Quantum Max Cut on a polyhedron of 4 triangles and 4 quadrilaterals

On 8 qubits, hᵢⱼ = (1 − SWAPᵢⱼ)/2 projects on a singlet. Bound the top eigenvalue λ of Σ hᵢⱼ over the 14 edges 1–2, 1–7, 1–8, 2–3, 2–4, 3–4, 3–5, 3–8, 4–5, 4–7, 5–6, 6–7, 6–8, 7–8.

Bounds are rounded outwards (lower ones down, upper ones up). Percentages come from the printed bounds, and the share of λ that the matching achieves is rounded down.

Any state's score bounds λ from below. A maximum cut, {1,3,4,6} | {2,5,7,8}, misses 3–4, 7–8, and scores 12/2 as a product state. Singlets on the matching 1–7, 2–4, 3–8, 5–6 leave 1/4 on the other edges, and score 4 + 10/4 = 6.5.

From above, a star of d edges has Σh ≤ (d+1)/2, so the positive parts of 2⟨h⟩ − 1 form a fractional matching. Its dual, yᵢ + yⱼ ≥ 1 with y = 1/2 on every vertex, gives λ ≤ (14 + 4)/2 = 9.

Squares of Hermitian operators are nonnegative, and expand by h² = h and {hᵢⱼ, hᵢₖ} = (hᵢⱼ + hᵢₖ − hⱼₖ)/2. Images are under the 8 symmetries generated by (3 4)(7 8), (1 2)(3 7)(4 8)(5 6) and (1 5)(2 6)(3 7)(4 8).
  (8 − 5h₁₂ − 4(h₁₇ + h₁₈))² = 64 − 35h₁₂ − 30(h₁₇ + h₁₈) − 10(h₂₇ + h₂₈) − 8h₇₈, weight 1, 4 images
  (9 − 4(h₁₇ + h₄₇ + h₆₇) − 3h₇₈)² = 81 − 34(h₁₇ + h₄₇ + h₆₇) − 27h₇₈ − 8(h₁₄ + h₁₆ + h₄₆) − 6(h₁₈ + h₄₈ + h₆₈), weight 1, 4 images
The weighted sum is ≥ 0, with constant 4×64 + 4×81 = 580. Dropping non-edges, each coefficient of −h should reach 70:
  1–2, 5–6: 2×35 = 70
  8 edges like 1–7: 30 + 34 + 6 = 70
  3–4, 7–8: 2×8 + 2×27 = 70
  3–8, 4–7: 2×34 = 68, short by 2 each
Since h ≤ 1, λ ≤ (580 + 4)/70 < 8.3429.

Diagonalization certifies 7.94984 ≤ λ ≤ 7.94985. Measured from the lower end, the stars are 13% off and these squares 4.9%. At level k of a hierarchy, a semidefinite program finds the best sum of squares of degree-k polynomials in Paulis or swaps:
  Pauli level 1 (8 moments): λ ≤ 11.0001, 38% off
  swap level 1 (50 moments): λ ≤ 8.0051, 0.70% off
  Pauli level 2 (50 moments): λ ≤ 7.9674, 0.22% off
  swap level 1 plus products of two edges (131 moments, 0.1 s): λ ≤ 7.94985, <0.001% off

Uncertified ⟨h⟩ at swap level 1 (in brackets, the top eigenstate), for one edge of each symmetry class: 0.72 (0.72) on 1–2, 0.60 (0.59) on 1–7, 0.15 (0.14) on 3–4, 0.74 (0.74) on 3–8.

Total spin 4 scores 0. For each lower total spin S, the top eigenvalue, and its bound from swap level 1 with ⟨hS²⟩ = S(S+1)⟨h⟩ imposed:
  S = 3, irrep [7,1], dimension 8 − 1 = 7: 3; bound 3.105
  S = 2, irrep [6,2], dimension 28 − 8 = 20: 5.540; bound 5.632
  S = 1, irrep [5,3], dimension 56 − 28 = 28: 7.094; bound 7.237
  S = 0, irrep [4,4], dimension 70 − 56 = 14: x/2 ≈ 7.950, where x⁴ − 40x³ + 556x² − 3120x + 5920 = 0; bound 7.998
Only S = 0 has a bound reaching λ.

By the printed squares alone, the matching achieves 6.5/8.3429 ≥ 77.9% of λ.